CH₃⁸⁺ as a triangle with a tail: a lower bound from the local energy, built term by term

An electron moves around these fixed nuclei, with positions (x, y, z) in bohr:
  1: charge 6 at (0.002, 0, 0)
  2: charge 1 at (−0.431, 0.25, 0)
  3: charge 1 at (−0.431, −0.25, 0)
  4: charge 1 at (0.513, 0, 0)
E is the ground-state energy. In atomic units, without the constant repulsion between the nuclei, H = −∇²/2 + V, where V is the sum over the nuclei of −(charge)/(distance from the nucleus). Write Δ for ∇².
A variational calculation with many Gaussians gives E ≈ −23.939 (computed). The task is to prove a lower bound without a basis set.

Terms that are alike share a coefficient, and are written as sums:
  Σ is over all the nuclei
  Σ_A is over nucleus 1
  Σ_B is over nuclei 2 and 3
  Σ_C is over nucleus 4
  Σ_K is over the pairs (1, 2) and (1, 3), 0.50 apart
  Σ_L is over the pair (1, 4), 0.51 apart
  Σ_M is over the pair (2, 3), 0.50 apart
  Σ_T is over the triple (1, 2, 3)
Inside a sum, a, b and d are the electron's distances from the first, second and third nucleus. So |∇a| = 1 and Δa = 2/a, and c = ∇a·∇b is the cosine of the angle between the directions to the two nuclei. Also r² = x² + y² + z².

The local energy of φ = exp(−S) is
  W = Hφ/φ = V + ΔS/2 − |∇S|²/2.
For any state ψ, integration by parts gives ⟨ψ|H − W|ψ⟩ = ∫|∇ψ − ψ∇φ/φ|²/2 ≥ 0, so E ≥ inf W (Barta's inequality). Here S must be finite inside the region. It may have cusps, but no kink across a surface, which would add a delta function to W. W is concave in the coefficients of S, so optimizing them is a convex problem with one constraint for each configuration, and only a few constraints are active. Adding a multiple of f to S changes W at the rate Δf/2 − ∇S·∇f. It can raise the best bound by at most its coefficient times the sum of these rates, weighted by the active constraints' Lagrange multipliers. Limits are for ε → 0⁺. Where W diverges, the constraint is that its leading coefficient is not negative, and the rates are those of that coefficient. The rates use the printed coefficients. Multipliers and optimized values are only computed. The multipliers add up to 1, apart from those where W diverges, and negligible ones are left out. “Proved” means that W ≥ the bound was verified for all configurations by interval arithmetic on boxes, with 1/r as a coordinate far away, and with each pole bounded through its coefficient. Proved bounds are rounded down, and the gaps and their percentages come from the bounds and E as printed.

Start with S = α Σ_A(a) + β Σ_B(a) + γ Σ_C(a), a product of orbitals on all the nuclei. W's poles at the nuclei must not be negative, so α ≥ 6, β ≥ 1 and γ ≥ 1. But far away all the ∇a are parallel, so |∇S|² tends to at least 81, and the best bound is only −81/2. S needs each cusp only near its own nucleus.

Each new term comes from a scan of simple ones, with additive constants sized from the variational calculation. Every candidate in turn is added, with all the coefficients roughly optimized, and one is picked by how close its bound comes to the computed E, with a penalty for a long formula. The other candidates shown are sampled afterwards, favouring those that gain, but leaving out any that beat it or nearly tie. Pairs of the candidates shown are tried too, though some may be skipped. A pair is kept only if it looks clearly better than those tried that include the term picked and have no tiny coefficient. The search also tries dropping a term that it added earlier, or changing any additive constant in it. These tries are reported only when they are adopted.

Round 1. About 290 candidates are tried for a term δf, including these:
  f = Σ_L((a − b)³), Δf = Σ_L(−6a²/b + 30a + 6b²/a − 30b − 12ac + 12bc).
  f = Σ_K((a − b)⁴), Δf = Σ_K(8(a − b)³/a − 8(a − b)³/b + 24(1 − c)(a − b)²).
  f = ln(5 Σ_A(exp(−6a)) + Σ_B(exp(−6a)) + Σ_C(exp(−6a))).
  f = x/√(0.01 + r²), Δf = 3r²x/((0.01 + r²)²√(0.01 + r²)) − 5x/((0.01 + r²)√(0.01 + r²)).
  f = ln(Σ(exp(−6a))), for which, with m for the sum, ∇m = Σ((−6 exp(−6a))∇a), Δm = Σ((36 − 12/a) exp(−6a)) and Δf = Δm/m − |∇m|²/m².
  f = ln(Σ(1/(1 + a)⁴)), for which, with m for the sum, ∇m = Σ((−4/(1 + a)⁵)∇a), Δm = Σ(20/(1 + a)⁶ − 8/(a(1 + a)⁵)) and Δf = Δm/m − |∇m|²/m².
  f = ln(Σ_A(exp(−8a)) + 0.7 Σ_B(exp(−8a)) + Σ_C(exp(−8a))).
With all the coefficients optimized again:
  f | best δ | bound
  Σ_L((a − b)³) | no gain (meaning under about 1% of what is left to gain)
  Σ_K((a − b)⁴) | −0.96 | −30.3
  ln(5 Σ_A(exp(−6a)) + Σ_B(exp(−6a)) + Σ_C(exp(−6a))) | −0.25 | −24.4
  x/√(0.01 + r²) | no gain
  ln(Σ(exp(−6a))) | −0.17 | −24.6
  ln(Σ(1/(1 + a)⁴)) | −0.43 | −25.2
  ln(Σ_A(exp(−8a)) + 0.7 Σ_B(exp(−8a)) + Σ_C(exp(−8a))) | −0.15 | −24.9
Keep ln(5 Σ_A(exp(−6a)) + Σ_B(exp(−6a)) + Σ_C(exp(−6a))), so that S = α Σ_A(a) + β Σ_B(a) + γ Σ_C(a) + δ ln(5 Σ_A(exp(−6a)) + Σ_B(exp(−6a)) + Σ_C(exp(−6a))).
With δ = −0.25, γ = 0.16, β = 0.17 and α = 4.543, E ≥ −24.38 is proved, which leaves a gap of 0.44 to the computed E.
At the optimum, the active constraints are:
  (1) (−0.27, 0, 0.21), 0.34 from nucleus 1: multiplier 0.59
  (2) (0.21, 0.12, 0), 0.24 from nucleus 1: multiplier 0.38
  (3) (−0.58, 0, 0), 0.29 from nuclei 2 and 3: multiplier 0.03
  (4) (0.002 + ε, 0, 0), on nucleus 1: εW → α − 5.83δ − 6 (to three digits), multiplier 2.6

Round 2. About 290 candidates are tried for a term ηf, including these:
  f = Σ_T(abd/(a + b + d)³).
  f = x²y²/(0.01 + r²)³, Δf = 2x²/(0.01 + r²)³ + 2y²/(0.01 + r²)³ − 66x²y²/(0.01 + r²)⁴ + 48r²x²y²/(0.01 + r²)⁵.
  f = Σ_K(ab/(0.05 + a + b)), Δf = Σ_K(2a/(b(0.05 + a + b)) + 2b/(a(0.05 + a + b)) + 2c/(0.05 + a + b) − 2a(2 + c)/(0.05 + a + b)² − 2b(2 + c)/(0.05 + a + b)² + 4ab(1 + c)/(0.05 + a + b)³).
  f = (x³ − 3xy²)/(0.1 + r²)², Δf = −36x³/(0.1 + r²)³ + 108xy²/(0.1 + r²)³ + 24r²x³/(0.1 + r²)⁴ − 72r²xy²/(0.1 + r²)⁴.
  f = x²y²/(0.05 + r²)³, Δf = 2x²/(0.05 + r²)³ + 2y²/(0.05 + r²)³ − 66x²y²/(0.05 + r²)⁴ + 48r²x²y²/(0.05 + r²)⁵.
  f = Σ_K(ab/(0.5 + a + b)), Δf = Σ_K(2a/(b(0.5 + a + b)) + 2b/(a(0.5 + a + b)) + 2c/(0.5 + a + b) − 2a(2 + c)/(0.5 + a + b)² − 2b(2 + c)/(0.5 + a + b)² + 4ab(1 + c)/(0.5 + a + b)³).
  f = Σ_L((a − b)²/(a + b)²), Δf = Σ_L(4(a − b)/(a(a + b)²) − 4(a − b)/(b(a + b)²) + 4(1 − c)/(a + b)² − 4(a − b)²/(a(a + b)³) − 4(a − b)²/(b(a + b)³) + 12(1 + c)(a − b)²/(a + b)⁴).
With all the coefficients optimized again:
  f | rates at (1), (2), (3), (4) | weighted sum | best η | bound
  Σ_T(abd/(a + b + d)³) | −0.31, −0.16, −0.14, 0.25 | 0.40 | 0.35 | −24.30
  x²y²/(0.01 + r²)³ | 36, −130, 8.1, 0 | −28 | no gain
  Σ_K(ab/(0.05 + a + b)) | −1.7, −3.0, −1.3, 1.8 | 2.5 | 0.12 | −24.18
  (x³ − 3xy²)/(0.1 + r²)² | 27, 0.090, 20, 0 | 17 | no gain
  x²y²/(0.05 + r²)³ | 16, −56, 5.8, 0 | −12 | no gain
  Σ_K(ab/(0.5 + a + b)) | −0.98, −2.2, −0.98, 1.0 | 1.2 | 0.27 | −24.12
  Σ_L((a − b)²/(a + b)²) | 2.7, 14, 1.1, −7.8 | −13 | −0.012 | −24.29
Keep Σ_K(ab/(0.5 + a + b)), so that S = α Σ_A(a) + β Σ_B(a) + γ Σ_C(a) + δ ln(5 Σ_A(exp(−6a)) + Σ_B(exp(−6a)) + Σ_C(exp(−6a))) + η Σ_K(ab/(0.5 + a + b)).
With η = 0.27, δ = −0.2, γ = 0.19, β = 0.155 and α = 4.565, E ≥ −24.124 is proved, which leaves a gap of 0.19.
At the optimum, the active constraints are:
  (1) (0.21, 0.2, 0), 0.29 from nucleus 1: multiplier 0.35
  (2) (−0.014, 0, 0.085), 0.086 from nucleus 1: multiplier 0.33
  (3) (−0.2, 0, 0.15), 0.25 from nucleus 1: multiplier 0.18
  (4) (−0.62, 0, 0), 0.31 from nuclei 2 and 3: multiplier 0.14

Round 3. About 290 candidates are tried for a term ζf, including these:
  f = Σ_C(ln(0.1 + a²)), Δf = Σ_C(6/(0.1 + a²) − 4a²/(0.1 + a²)²).
  f = Σ_L((a − b)⁴), Δf = Σ_L(8(a − b)³/a − 8(a − b)³/b + 24(1 − c)(a − b)²).
  f = ln(2 Σ_A(exp(−12a)) + Σ_B(exp(−12a)) + Σ_C(exp(−12a))).
  f = Σ_C(ln(0.05 + a²)), Δf = Σ_C(6/(0.05 + a²) − 4a²/(0.05 + a²)²).
  f = Σ_M(ln(a + b)), Δf = Σ_M(2/(a(a + b)) + 2/(b(a + b)) − 2(1 + c)/(a + b)²).
  f = Σ_K(ab/(a + b)), Δf = Σ_K(2a/(b(a + b)) + 2b/(a(a + b)) + 2c/(a + b) − 2a(2 + c)/(a + b)² − 2b(2 + c)/(a + b)² + 4ab(1 + c)/(a + b)³).
With all the coefficients optimized again:
  f | rates at (1), (2), (3), (4) | weighted sum | best ζ | bound
  Σ_C(ln(0.1 + a²)) | 12, −1.4, −9.6, −9.0 | 0.75 | 0.028 | −24.106
  Σ_L((a − b)⁴) | 0.092, −0.42, −0.59, −0.39 | −0.27 | no gain
  ln(2 Σ_A(exp(−12a)) + Σ_B(exp(−12a)) + Σ_C(exp(−12a))) | 43, −65, 37, 51 | 7.4 | 0.012 | −24.077
  Σ_C(ln(0.05 + a²)) | 13.3, −2.24, −10.7, −9.35 | 0.68 | 0.013 | −24.112
  Σ_M(ln(a + b)) | −5.8, 2.2, 8.6, −3.2 | −0.20 | no gain
  Σ_K(ab/(a + b)) | −3.70, 5.56, −2.03, −1.96 | −0.1 | no gain
Keep ln(2 Σ_A(exp(−12a)) + Σ_B(exp(−12a)) + Σ_C(exp(−12a))), so that S = α Σ_A(a) + β Σ_B(a) + γ Σ_C(a) + δ ln(5 Σ_A(exp(−6a)) + Σ_B(exp(−6a)) + Σ_C(exp(−6a))) + η Σ_K(ab/(0.5 + a + b)) + ζ ln(2 Σ_A(exp(−12a)) + Σ_B(exp(−12a)) + Σ_C(exp(−12a))).
With ζ = 0.012, η = 0.2, δ = −0.22, γ = 0.16, β = 0.14 and α = 4.666, E ≥ −24.082 is proved, which leaves a gap of 0.14.
At the optimum, the active constraints are:
  (1) (0.025, 0, 0.136), 0.14 from nucleus 1: multiplier 0.6
  (2) (0.04, 0.16, 0), 0.16 from nucleus 1: multiplier 0.15
  (3) (−0.57, 0.05, 0), 0.24 from nucleus 2: multiplier 0.13
  (4) (−0.14, 0, 0.17), 0.22 from nucleus 1: multiplier 0.11
  (5) (−0.33, 0.07, 0.12), 0.24 from nucleus 2: multiplier 0.01
  (6) (0.002 + ε, 0, 0), on nucleus 1: εW → α − 5.83δ + η − 12ζ − 6 (to three digits), multiplier 0.049

Round 4. About 290 candidates are tried for a term κf, including these:
  f = Σ_L(ab/(0.05 + a + b)), Δf = Σ_L(2a/(b(0.05 + a + b)) + 2b/(a(0.05 + a + b)) + 2c/(0.05 + a + b) − 2a(2 + c)/(0.05 + a + b)² − 2b(2 + c)/(0.05 + a + b)² + 4ab(1 + c)/(0.05 + a + b)³).
  f = y²/√(0.1 + r²), Δf = −7y²/((0.1 + r²)√(0.1 + r²)) + 3r²y²/((0.1 + r²)²√(0.1 + r²)) + 2/√(0.1 + r²).
  f = Σ_B(√(0.1 + a²)), Δf = Σ_B(3/√(0.1 + a²) − a²/((0.1 + a²)√(0.1 + a²))).
  f = Σ_L(1/(a² + b²)), Δf = Σ_L(−12/(a² + b²)² + 8a²/(a² + b²)³ + 8b²/(a² + b²)³ + 16abc/(a² + b²)³).
  f = Σ_L(b/(0.5 + a)), Δf = Σ_L(2/(b(0.5 + a)) − 2b/(a(0.5 + a)²) − 2c/(0.5 + a)² + 2b/(0.5 + a)³).
With all the coefficients optimized again:
  f | rates at (1), (2), (3), (4), (5), (6) | weighted sum | best κ | bound
  Σ_L(ab/(0.05 + a + b)) | −0.11, −0.69, −2.4, −1.3, −1.8, 0.91 | −0.60 | −0.024 | −24.066
  y²/√(0.1 + r²) | 2.9, −3.7, 1.5, 2.6, 1.8, 0 | 1.7 | no gain
  Σ_B(√(0.1 + a²)) | −0.61, −1.2, 2.1, 5.4, 6.8, 0 | 0.39 | 0.11 | −24.040
  Σ_L(1/(a² + b²)) | 5.8, 9.0, 9.2, 35, 19, 0 | 10 | 0.00049 | −24.074
  Σ_L(b/(0.5 + a)) | 2.5, 3.8, −0.72, −2.4, −1.6, −2.0 | 1.6 | 0.0090 | −24.067
Keep Σ_B(√(0.1 + a²)), so that S = α Σ_A(a) + β Σ_B(a) + γ Σ_C(a) + δ ln(5 Σ_A(exp(−6a)) + Σ_B(exp(−6a)) + Σ_C(exp(−6a))) + η Σ_K(ab/(0.5 + a + b)) + ζ ln(2 Σ_A(exp(−12a)) + Σ_B(exp(−12a)) + Σ_C(exp(−12a))) + κ Σ_B(√(0.1 + a²)).
With κ = 0.11, ζ = 0.009, η = 0.26, δ = −0.2, γ = 0.194, β = 0.06 and α = 4.683, E ≥ −24.045 is proved, which leaves a gap of 0.11.
At the optimum, the active constraints with the largest multipliers, apart from those where W diverges, are:
  (1) (−0.025, 0.152, 0), 0.15 from nucleus 1: multiplier 0.49
  (2) (0.13, 0.23, 0), 0.26 from nucleus 1: multiplier 0.37
  (3) (−0.6, 0.05, 0), 0.26 from nucleus 2: multiplier 0.06
  (4) (−0.31, 0.09, 0), 0.20 from nucleus 2: multiplier 0.05

Round 5. About 280 candidates are tried for a term νf, including these:
  f = Σ_K(ln(0.05 + ab)), Δf = Σ_K(2a/(b(0.05 + ab)) + 2b/(a(0.05 + ab)) + 2c/(0.05 + ab) − a²/(0.05 + ab)² − b²/(0.05 + ab)² − 2abc/(0.05 + ab)²).
  f = Σ_K(ln(0.01 + ab)), Δf = Σ_K(2a/(b(0.01 + ab)) + 2b/(a(0.01 + ab)) + 2c/(0.01 + ab) − a²/(0.01 + ab)² − b²/(0.01 + ab)² − 2abc/(0.01 + ab)²).
  f = x²y²/(0.01 + r²)³.
  f = Σ_L(ln(a² + b²)), Δf = Σ_L(12/(a² + b²) − 4a²/(a² + b²)² − 4b²/(a² + b²)² − 8abc/(a² + b²)²).
  f = Σ_L(1/(a² + b²)).
  f = Σ_A(ln(0.05 + a²)), Δf = Σ_A(6/(0.05 + a²) − 4a²/(0.05 + a²)²).
  f = Σ_K(ln(0.05 + (a − b)²)), Δf = Σ_K(4(a − b)/(a(0.05 + (a − b)²)) − 4(a − b)/(b(0.05 + (a − b)²)) + 4(1 − c)/(0.05 + (a − b)²) + 8(a − b)²(c − 1)/(0.05 + (a − b)²)²).
With all the coefficients optimized again:
  f | best ν | bound
  Σ_K(ln(0.05 + ab)) | no gain
  Σ_K(ln(0.01 + ab)) | no gain
  x²y²/(0.01 + r²)³ | no gain
  Σ_L(ln(a² + b²)) | −0.010 | −24.028
  Σ_L(1/(a² + b²)) | 0.00088 | −24.021
  Σ_A(ln(0.05 + a²)) | −0.00077 | −24.039
  Σ_K(ln(0.05 + (a − b)²)) | −0.00056 | −24.037
Keep Σ_L(1/(a² + b²)), so that S = α Σ_A(a) + β Σ_B(a) + γ Σ_C(a) + δ ln(5 Σ_A(exp(−6a)) + Σ_B(exp(−6a)) + Σ_C(exp(−6a))) + η Σ_K(ab/(0.5 + a + b)) + ζ ln(2 Σ_A(exp(−12a)) + Σ_B(exp(−12a)) + Σ_C(exp(−12a))) + κ Σ_B(√(0.1 + a²)) + ν Σ_L(1/(a² + b²)).
With ν = 0.0009, κ = 0.15, ζ = 0.01, η = 0.28, δ = −0.206, γ = 0.218, β = 0.0332 and α = 4.64, E ≥ −24.025 is proved, which leaves a gap of 0.086.

So far, S = 4.64 Σ_A(a) + 0.0332 Σ_B(a) + 0.218 Σ_C(a) − 0.206 ln(5 Σ_A(exp(−6a)) + Σ_B(exp(−6a)) + Σ_C(exp(−6a))) + 0.28 Σ_K(ab/(0.5 + a + b)) + 0.01 ln(2 Σ_A(exp(−12a)) + Σ_B(exp(−12a)) + Σ_C(exp(−12a))) + 0.15 Σ_B(√(0.1 + a²)) + 0.0009 Σ_L(1/(a² + b²))
gives E ≥ −24.025. The gap is 0.36% of the binding energy, −E.

The search went further. Those steps are left out, as each gained little or was not proved, but they did lead to a better bound. The best one proved is E ≥ −24.019, which leaves a gap of 0.080, and comes from
  S = 4.667 Σ_A(a) + 0.0515 Σ_B(a) + 0.211 Σ_C(a) − 0.202 ln(5 Σ_A(exp(−6a)) + Σ_B(exp(−6a)) + Σ_C(exp(−6a))) + 0.27 Σ_K(ab/(0.5 + a + b)) + 0.01 ln(2 Σ_A(exp(−12a)) + Σ_B(exp(−12a)) + Σ_C(exp(−12a))) + 0.13 Σ_B(√(0.1 + a²)) + 0.0008 Σ_L(1/(a² + b²)) − 0.0009 Σ_K(ln(0.05 + (a − b)²)).